Bottom of the lowest band, from local energies, in a centred rectangular lattice with plane group cm

A particle in the infinite continuum has H = −∇² + V, where

V = 4 C₁ + 3 C₂
C₁ = cos x sin y
C₂ = sin 2y

The coordinates are the phases bᵢ·r of the conventional cell's reciprocal basis, so ∇² = ∂x² + 2∂y², with energies in units of ħ²b₁²/2m. Reciprocal vectors G = (h, j) have integer entries with h + j even, and |G|² = h² + 2j². Bound the least energy E₀, which is measured from V's mean.

Bounds are rounded outwards (lower ones down, upper ones up). Percentages come from the printed numbers.

Term by term V ≥ −(4×1 + 3×1) = −7, and subdividing the cell proves V ≥ v = −6.1. To improve on E₀ ≥ −6.1, write H = (∇ + ∇S)†·(∇ + ∇S) + ε, with S real and periodic. Here ε = V + ∇²S − |∇S|² is the local energy of exp(−S). The first term is nonnegative and annihilates exp(−S), so min ε ≤ E₀ ≤ max ε (Barta).

Build S from C₁ and C₂. Each symmetrized wave C below has −∇²C = tC, so its coefficient in ∇Cᵢ·∇Cⱼ is that in CᵢCⱼ times (tᵢ + tⱼ − t)/2.

wave | t | size at most
C₁ | 3 | 1
C₂ | 8 | 1
C₃ = cos x cos y | 3 | 1
C₄ = cos 2x | 4 | 1
C₅ = cos 2y | 8 | 1
C₆ = cos 2x cos 2y | 12 | 1
C₇ = cos x cos 3y | 19 | 1
C₈ = cos 4y | 32 | 1

C₁² = 1/4 + (1/4) C₄ − (1/4) C₅ − (1/4) C₆, so |∇C₁|² = 3/4 + (1/4) C₄ + (1/4) C₅ + (3/4) C₆
C₁C₂ = (1/2) C₃ − (1/2) C₇, so ∇C₁·∇C₂ = 2 C₃ + 2 C₇
C₂² = 1/2 − (1/2) C₈, so |∇C₂|² = 4 + 4 C₈

For S = s₁C₁ + s₂C₂, ε has mean −0.75 s₁² − 4 s₂², and its terms include C₁ times 4 − 3 s₁ and C₂ times 3 − 8 s₂.

The coefficients 4/3 and 0.375 would make ∇²S cancel V. Tuned for a term-by-term estimate, S = 0.001 C₁ + 0.37 C₂ gives
ε = −0.54760075 + 3.997 C₁ + 0.04 C₂ − 0.00148 C₃ − 0.00000025 C₄ − 0.00000025 C₅ − 0.00000075 C₆ − 0.00148 C₇ − 0.5476 C₈.
The waves add up to at most 4.588 in size, so E₀ ≥ −5.14.

Tuned for the true minimum, S = 0.53 C₁ + 0.27 C₂ gives
ε = −0.502275 + 2.41 C₁ + 0.84 C₂ − 0.5724 C₃ − 0.070225 C₄ − 0.070225 C₅ − 0.210675 C₆ − 0.5724 C₇ − 0.2916 C₈.
At (0, 3π/2), ε ≈ −2.99, and subdivision proves −3.04 ≤ ε ≤ 2.9 everywhere.

Since min ε is concave in S, it can be maximized numerically, and then proved by subdivision. The listed waves join S in order of their terms' sizes in the last ε above. The shortfall is measured from the upper end of −1.7992 ≤ E₀ ≤ −1.7991, which Ritz's method and a Schur complement give in 463 fully symmetric functions (the ground state is positive, so it has that symmetry).

waves in S | rounded coefficients of C₁, C₂ | E₀ ≥ | relative shortfall | time
C₁ and C₂ | 0.52, 0.27 | −3.04 | 69% | 17 ms
+ C₃, C₇ | 0.91, 0.22 | −2.30 | 28% | 31 ms
+ C₄, C₅, C₆, C₈ | 0.84, 0.27 | −2.15 | 20% | 47 ms
+ 8 more from the previous row's ε | 0.83, 0.33 | −1.98 | 10% | 79 ms
+ 16 more from the previous row's ε | 0.91, 0.34 | −1.890 | 5.1% | 0.4 s

Add one wave to C₁ and C₂ and optimize again. C₃ with a rounded coefficient of −0.34 gives E₀ ≥ −2.41 (removing 51% of the shortfall), C₄ with −0.12 gives −2.66 (31%), C₅ with −0.091 gives −2.81 (19%), C₆ with −0.062 gives −2.88 (13%), C₇ with −0.035 gives −2.83 (17%) and C₈ with −0.012 gives −2.91 (10%).

Second-order perturbation theory gives −4²×(1/4)/3 − 3²×(1/2)/8 ≈ −1.896, which is provably too low, by about 5.4% of |E₀|.